Ground-state bootstrap of a loop of four Josephson junctions

Superconducting islands 1, 2 and 3 and the ground, 0, are joined by the junctions 1–0, 1–3, 2–0 and 2–3 (flux phase π). A junction of the default area, 1, has capacitance C and Josephson energy 4, in units of e²/2C. H = 4nᵀc⁻¹n + V, where c is the capacitance matrix in units of C, nⱼ = −i ∂/∂φⱼ counts Cooper pairs, with no cut-off, and
  V = −4 cos φ₁ − 4 cos φ₂ − 4 cos(φ₁ − φ₃) + 4 cos(φ₂ − φ₃).
Bound the ground energy E₀ on both sides.

Bounds, including derived ones, are rounded outwards (lower ones down, upper ones up). Gaps and growth factors come from the printed numbers.

Here c = [2, 0, −1; 0, 2, −1; −1, −1, 2], so the charging energy is 3n₁² + 2n₁n₂ + 4n₁n₃ + 3n₂² + 4n₂n₃ + 4n₃². The ground state is invariant under (φ₁, φ₂, φ₃) → (−φ₁, −φ₂, −φ₃) and (φ₁, φ₂, φ₃) → (φ₂, φ₁, φ₃ + π). For an angle θ, write i[H, θ] = 2κm with [θ, m] = i, and V′ = i[m, V]. The stationarity of m sin tθ is the recursion 2κt⟨m cos tθ m⟩ = ⟨V′ sin tθ⟩ − ½κt³⟨cos tθ⟩. For instance, at t = 1:
  θ = φ₁: κ = 3, m = (3n₁ + n₂ + 2n₃)/3, V′ = (12 sin φ₁ + 4 sin φ₂ + 4 sin(φ₁ − φ₃) + 4 sin(φ₂ − φ₃))/3
    ⟨m cos θ m⟩ = (12 − 9⟨cos φ₁⟩ + 4⟨cos φ₃⟩ − 12⟨cos 2φ₁⟩ − 4⟨cos(φ₁ + φ₂)⟩ + 4⟨cos(φ₁ − φ₂)⟩ − 4⟨cos(2φ₁ − φ₃)⟩ − 4⟨cos(φ₁ + φ₂ − φ₃)⟩ + 4⟨cos(φ₁ − φ₂ + φ₃)⟩)/36
  θ = φ₁ − φ₃: κ = 3, m = (n₁ − n₂ − 2n₃)/3, V′ = (4 sin φ₁ − 4 sin φ₂ + 12 sin(φ₁ − φ₃) − 4 sin(φ₂ − φ₃))/3
    ⟨m cos θ m⟩ = (12 + 4⟨cos φ₃⟩ − 9⟨cos(φ₁ − φ₃)⟩ − 4⟨cos(φ₁ − φ₂)⟩ − 4⟨cos(2φ₁ − φ₃)⟩ + 4⟨cos(φ₁ + φ₂ − φ₃)⟩ − 4⟨cos(φ₁ − φ₂ − φ₃)⟩ − 12⟨cos(2φ₁ − 2φ₃)⟩ + 4⟨cos(φ₁ + φ₂ − 2φ₃)⟩)/36

For a real periodic F, H is the local energy ε = (H exp F)/exp F plus a positive form in the operators ∂ⱼ − ∂ⱼF. Take
  F = 0.6 cos φ₁ + 0.6 cos φ₂ + 0.6 cos(φ₁ − φ₃) − 0.6 cos(φ₂ − φ₃)
  ∂₁F = −0.6 sin φ₁ − 0.6 sin(φ₁ − φ₃)
  ∂₂F = −0.6 sin φ₂ + 0.6 sin(φ₂ − φ₃)
  ∂₃F = 0.6 sin(φ₁ − φ₃) − 0.6 sin(φ₂ − φ₃)
  ε = −2.16 − 2.2 cos φ₁ − 2.2 cos φ₂ + 0.54 cos 2φ₁ + 0.36 cos(φ₁ + φ₂) − 2.2 cos(φ₁ − φ₃) + 0.54 cos 2φ₂ + 2.2 cos(φ₂ − φ₃) + 0.36 cos(2φ₁ − φ₃) − 0.36 cos(φ₁ − φ₂ + φ₃) + 0.36 cos(φ₁ − φ₂ − φ₃) − 0.36 cos(2φ₂ − φ₃) + 0.54 cos(2φ₁ − 2φ₃) − 0.36 cos(φ₁ + φ₂ − 2φ₃) + 0.54 cos(2φ₂ − 2φ₃)
A sum of squares proves ε ≥ −6.5, so E₀ ≥ −6.5.

At level L, an operator O combines products of up to L of V's exponentials, and of up to L − 1 with one nⱼ. Every state has ⟨O†O⟩ ≥ 0, and the ground state is stationary and has ⟨O†[H, O]⟩ ≥ 0 too. The least and greatest ⟨H⟩ that they allow bound E₀, by exactly checked semidefinite duals. The gap is from the lower bound to the best trial energy, relative to the energy gained from V, −E₀ ≈ 5.35.

L | operators | lower, from ⟨O†O⟩ alone | lower | upper | gap | seconds
1 | 12 | −6.56 | −6.12 | none | 0.14 | 0.1
2 | 62 | −5.444 | −5.370 | −3.55 | 0.0041 | 1

Trial states give E₀ ≤ −3.64 (a product state) and E₀ ≤ −5.348 (all |nⱼ| ≤ 9). The bootstrap's upper bound can't pass about −4.92, the ground energy with n shifted by (0.5, 0.5, 0.5), whose commutators are the same. With constraints left out at level 2:

restriction | lower | distance from the best trial energy grows by
no exponential multiplies an nⱼ | −5.49 | ×6.5
only multiples of one term's angle | −5.401 | ×2.4
⟨O†[H, O]⟩ ≥ 0 only at level 1, stationarity kept | −5.441 | ×4.2
no new operator uses φ₁ or φ₂ | −5.65 | ×14
no new operator uses φ₁ − φ₃ or φ₂ − φ₃ | −5.65 | ×14

The constraints bound other means too. The last two columns are uncertified.

mean of | certified at level 2, with ⟨H⟩ ≤ the trial energy | an optimum of ⟨O†O⟩ ≥ 0 at level 1 | product state
cos φ₁ | [0.439, 0.504] | 0.53 | 0.63
cos(φ₁ − φ₃) | [0.439, 0.504] | 0.53 | 0.14
n₁² | [0.347, 0.393] | 0.31 | 0.33
n₁n₂ | [−0.008, 0.008] | 0 within 10⁻⁴ | 0 within 10⁻⁴
n₃² | [0.322, 0.417] | 0.31 | 0.12

O = −sin φ₁ + sin φ₂ + sin(φ₁ − φ₃) + sin(φ₂ − φ₃) has zero mean, ⟨O[H, O]⟩ ≤ 4.831 and ⟨O²⟩ ≥ 3.521, so E₁ − E₀ ≤ 1.373 (diagonalization gives 1.065). With a flux phase of 0 on junction 2–3 instead, level 2 and a trial state put E₀ in [−8.151, −8.123], lower by at least 2.75. With a flux phase of π/2 on junction 2–3 instead, level 2 and a trial state put E₀ in [−7.291, −7.262], lower by at least 1.89. Second-order perturbation theory gives −10.67, which is provably too low. The harmonic approximation min V + ½Σω, with min V ≈ −11.314 and ω ≈ 4.76, 4.76, 4.76, gives −4.174, which is provably too high.